Three lower bounds compared for a particle on the 3-sphere

(a) A particle on the unit 3-sphere has H = −∇² + V with V = 4 cos²θ − cos⁴θ (ħ²/2m = 1), where θ is the angle from a pole. E₀ is its lowest energy. Bound E₀ by a solvable potential, by a factorization and by Temple's inequality.
(b) As in (a), with V = 4 cos²θ − 4 cos⁴θ.

Bounds are rounded outwards (lower ones down, upper ones up), and energy variances are rounded up. Gaps, percentages and ratios of misses come from the rounded numbers as printed.

(a) The ground state has no node, so work among functions of θ alone. Here ∇²ψ = ψ″ + 2ψ′ cot θ, with weight sin²θ. With c = cos θ ∈ [−1, 1], V = 4c² − c⁴.

Without V, level n is n(n + 2). Since
  V = 4c² − c⁴ = c²(4 − c²) ≥ 0
min–max gives E₀ ≥ 0.

For real W(θ), integrating ‖ψ′ + Wψ‖² by parts gives H = A†A + U, with A = d/dθ + W and U = V + div W − W², where div W = W′ + 2W cot θ. As A†A ≥ 0, E₀ ≥ inf U, and a number lies under U if the difference can be written with no negative term. With W = (bc³ + ac) sin θ, U = b²c⁸ + (2ab − b²)c⁶ + (a² − 2ab + 6b − 1)c⁴ + (−a² + 4a − 3b + 4)c² − a, and inf U is largest near a = −0.799 and b = 0.0649. For W = (c³/15 − 4c/5) sin θ,
  div W = 2c⁴/5 − 17c²/5 + 4/5 and W² = −c⁸/225 + c⁶/9 − 56c⁴/75 + 16c²/25
  U = c⁸/225 − c⁶/9 + 11c⁴/75 − c²/25 + 4/5
  U − 1593/2000 = c⁸/225 − c⁶/9 + 11c⁴/75 − c²/25 + 7/2000 = (c² − 1/6)²[(1 − c²)(71/675 − c²/225) + 13/2700] + (1/2250 − 7c²/24300) ≥ 0
so E₀ ≥ 1593/2000 = 0.7965.

Let E₁ be the next level in this sector. Without V, level n is n(n + 2). Since
  V = 4c² − c⁴ = c²(4 − c²) ≥ 0
min–max gives E₁ ≥ 3. If E₁ ≥ ρ, then (H − E₀)(H − ρ) ≥ 0, so a state of mean energy η < ρ and variance σ² gives Temple's bounds η − σ²/(ρ − η) ≤ E₀ ≤ η.

For ψ = 1 − c²/3, (H − 1)ψ = c⁶/3 − 7c⁴/3 + 5c²/3 − 1/3. Averaging over the normalized measure, ⟨cⁿ⁺²⟩/⟨cⁿ⟩ = (n + 1)/(n + 4) and odd moments vanish, so ⟨c²⟩ = 1/4, ⟨c⁴⟩ = 1/8, ⟨c⁶⟩ = 5/64, ⟨c⁸⟩ = 7/128, ⟨c¹⁰⟩ = 21/512 and ⟨c¹²⟩ = 33/1024. Then
  ‖ψ‖² = ⟨c⁴/9 − 2c²/3 + 1⟩ = 1/72 − 1/6 + 1 = 61/72
  (ψ, (H − 1)ψ) = ⟨−c⁸/9 + 10c⁶/9 − 26c⁴/9 + 16c²/9 − 1/3⟩ = −7/1152 + 25/288 − 13/36 + 4/9 − 1/3 = −65/384
  ‖(H − 1)ψ‖² = ⟨c¹²/9 − 14c¹⁰/9 + 59c⁸/9 − 8c⁶ + 13c⁴/3 − 10c²/9 + 1/9⟩ = 11/3072 − 49/768 + 413/1152 − 5/8 + 13/24 − 5/18 + 1/9 = 445/9216
so η = 1 + (−65/384)/(61/72) = 781/976 and σ² = (445/9216)/(61/72) − (195/976)² < 0.0171. Thus E₀ ≥ 781/976 − 0.0171/(3 − 781/976) > 0.79243.

So 0.79650 ≤ E₀ ≤ 0.80021, a gap of 0.46% of the zero-point energy. Numerically (uncertified) E₀ ≈ 0.799498. On the same scale the lower bounds 0.00000, 0.79650 and 0.79243 miss it by 100%, 0.37% and 0.88%, and the upper by 0.089%. Here the factorization comes 0.007068/0.002998 ≈ 2.4 times closer than Temple's inequality.

(b) With c = cos θ ∈ [−1, 1], V = 4c² − 4c⁴.

Without V, level n is n(n + 2). Since
  V = 4c² − 4c⁴ = 4c²(1 − c²) ≥ 0
min–max gives E₀ ≥ 0.

With W = (bc³ + ac) sin θ, U = b²c⁸ + (2ab − b²)c⁶ + (a² − 2ab + 6b − 4)c⁴ + (−a² + 4a − 3b + 4)c² − a, and inf U is largest near a = −0.493 and b = 0.654. For W = (33c³/50 − c/2) sin θ,
  div W = 99c⁴/25 − 199c²/50 + 1/2 and W² = −1089c⁸/2500 + 2739c⁶/2500 − 91c⁴/100 + c²/4
  U = 1089c⁸/2500 − 2739c⁶/2500 + 87c⁴/100 − 23c²/100 + 1/2
  U − 12/25 = (1 − c²)[(c² − 1/5)²(1518/3125 − 1089c²/2500) + 27c²/15625 + 89/156250] ≥ 0
so E₀ ≥ 12/25 = 0.48.

Without V, level n is n(n + 2). Since
  V = 4c² − 4c⁴ = 4c²(1 − c²) ≥ 0
min–max gives E₁ ≥ 3.

For ψ = 1 − c²/4 + c⁴/6, Hψ = −2c⁸/3 + 5c⁶/3 − c⁴ + 1/2. Averaging over the normalized measure, ⟨cⁿ⁺²⟩/⟨cⁿ⟩ = (n + 1)/(n + 4) and odd moments vanish, so ⟨c²⟩ = 1/4, ⟨c⁴⟩ = 1/8, ⟨c⁶⟩ = 5/64, ⟨c⁸⟩ = 7/128, ⟨c¹⁰⟩ = 21/512, ⟨c¹²⟩ = 33/1024, ⟨c¹⁴⟩ = 429/16384 and ⟨c¹⁶⟩ = 715/32768. Then
  ‖ψ‖² = ⟨c⁸/36 − c⁶/12 + 19c⁴/48 − c²/2 + 1⟩ = 7/4608 − 5/768 + 19/384 − 1/8 + 1 = 4237/4608
  (ψ, Hψ) = ⟨−c¹²/9 + 4c¹⁰/9 − 5c⁸/4 + 23c⁶/12 − 11c⁴/12 − c²/8 + 1/2⟩ = −11/3072 + 7/384 − 35/512 + 115/768 − 11/96 − 1/32 + 1/2 = 461/1024
  ‖Hψ‖² = ⟨4c¹⁶/9 − 20c¹⁴/9 + 37c¹²/9 − 10c¹⁰/3 + c⁸/3 + 5c⁶/3 − c⁴ + 1/4⟩ = 715/73728 − 715/12288 + 407/3072 − 35/256 + 7/384 + 25/192 − 1/8 + 1/4 = 16273/73728
so η = (461/1024)/(4237/4608) = 4149/8474 and σ² = (16273/73728)/(4237/4608) − (4149/8474)² < 0.00032. Thus E₀ ≥ 4149/8474 − 0.00032/(3 − 4149/8474) > 0.489487.

So 0.489487 ≤ E₀ ≤ 0.489616, a gap of 0.026% of the zero-point energy. Numerically (uncertified) E₀ ≈ 0.4895933. On the same scale the lower bounds 0.000000, 0.480000 and 0.489487 miss it by 100%, 2.0% and 0.022%, and the upper by 0.0046%. Here Temple's inequality comes 0.0095933/0.0001063 ≈ 90 times closer than the factorization.